The mass polarization in the lowest ²D level of Si¹¹⁺, from bounds on energies

Si¹¹⁺ has three electrons around a clamped point nucleus of charge Z = 14. In the continuum, H = Σᵢ(pᵢ²/2 − 14/rᵢ) + Σᵢ<ⱼ 1/rᵢⱼ hartree. The sector ²D has spin 1/2, L = 2 and even parity, with multiplets at E₁ ≤ E₂ ≤ …. Enclose the mean of A = Σᵢ<ⱼ pᵢ·pⱼ in the exact state at E₁.

Bounds, including those on the percentage change in the shift, are rounded outwards (lower ones down, upper ones up). Widths and that change come from the printed bounds.

Let E(s) be the lowest ²D level of H + sA. Using the exact state as a trial function for it gives E(s) ≤ E₁ + s⟨A⟩. So an upper bound on E₁ and a lower bound on E(s) confine ⟨A⟩, from below if s > 0 and from above if s < 0. With 300 Gaussians exp(−Σ aᵢⱼ rᵢ·rⱼ) times (uₓ + iu_y)(vₓ + iv_y), with u and v linear in the rᵢ, projected on ²D, E₁ ≤ −195.41119. That state has ⟨A⟩ = 1.746, which isn't a bound. A separate calculation gives E₁ ≥ −195.413 and E₂ ≥ −191.912.

With T the kinetic energy, (Σpᵢ)² ≥ 0 gives A ≥ −T, and Σ(pᵢ − pⱼ)² ≥ 0 gives A ≤ 2T. The virial theorem has ⟨T⟩ = −E₁, so for free −195.413 ≤ ⟨A⟩ ≤ 390.826.

Temple's inequality for H + sA needs a lower bound ρ on its second level. The kinetic energy T + sA is at least (1 − s)T for s > 0, and (1 − 2|s|)T for s < 0. By dilation, −191.912 divided by the same factor will do. It sinks to −195.41119 at s = 0.018 and s = −0.0090, which limits the steps. We reoptimize the Gaussians for each s, and use the form of the inequality that weights the residual by inverse kinetic energy, in ball arithmetic. The sixth column is the width of E(s)'s enclosure divided by the size of s.
s | ρ | E(s) ≤ | E(s) ≥ | ⟨A⟩ | width per step | seconds
−0.005 | −193.851 | −195.42124 | −195.42356 | ≤ 2.474 | 0.46 | 32
−0.002 | −192.683 | −195.41490 | −195.41622 | ≤ 2.515 | 0.66 | 29
−0.0005 | −192.105 | −195.41208 | −195.41318 | ≤ 3.98 | 2.2 | 29
−0.0002 | −191.989 | −195.41155 | −195.41261 | ≤ 7.10 | 5.3 | 27
0.0002 | −191.951 | −195.41085 | −195.41191 | ≥ −3.60 | 5.3 | 28
0.0005 | −192.009 | −195.41033 | −195.41143 | ≥ −0.48 | 2.2 | 29
0.002 | −192.297 | −195.40791 | −195.40906 | ≥ 1.065 | 0.58 | 30
0.005 | −192.877 | −195.40377 | −195.40520 | ≥ 1.198 | 0.29 | 29

The best steps are 0.005 and −0.005, so 1.198 ≤ ⟨A⟩ ≤ 2.474, a width of 0.65% of the kinetic energy. At s = 0 the same inequality gives E₁ ≥ −195.41224, a width of only 0.0011. The upper bounds at s = 0 and ±0.005 bend as −53s², so a step costs about 53|s| + 0.0011/|s|. That is least at |s| = 0.0046, where the two sides add up to 0.97, against the actual 1.3.

To first order a nucleus of mass M shifts the level by ⟨(Σpᵢ)²⟩/2M = (−E₁ + ⟨A⟩)/M. With −195.41224 ≤ E₁ ≤ −195.41119, the numerator lies in [196.6, 197.9]. In this level, 1s²3d at large Z, the momenta are proved to be parallel on average, which adds 0.61 to 1.27% to the shift that reduced masses alone would give.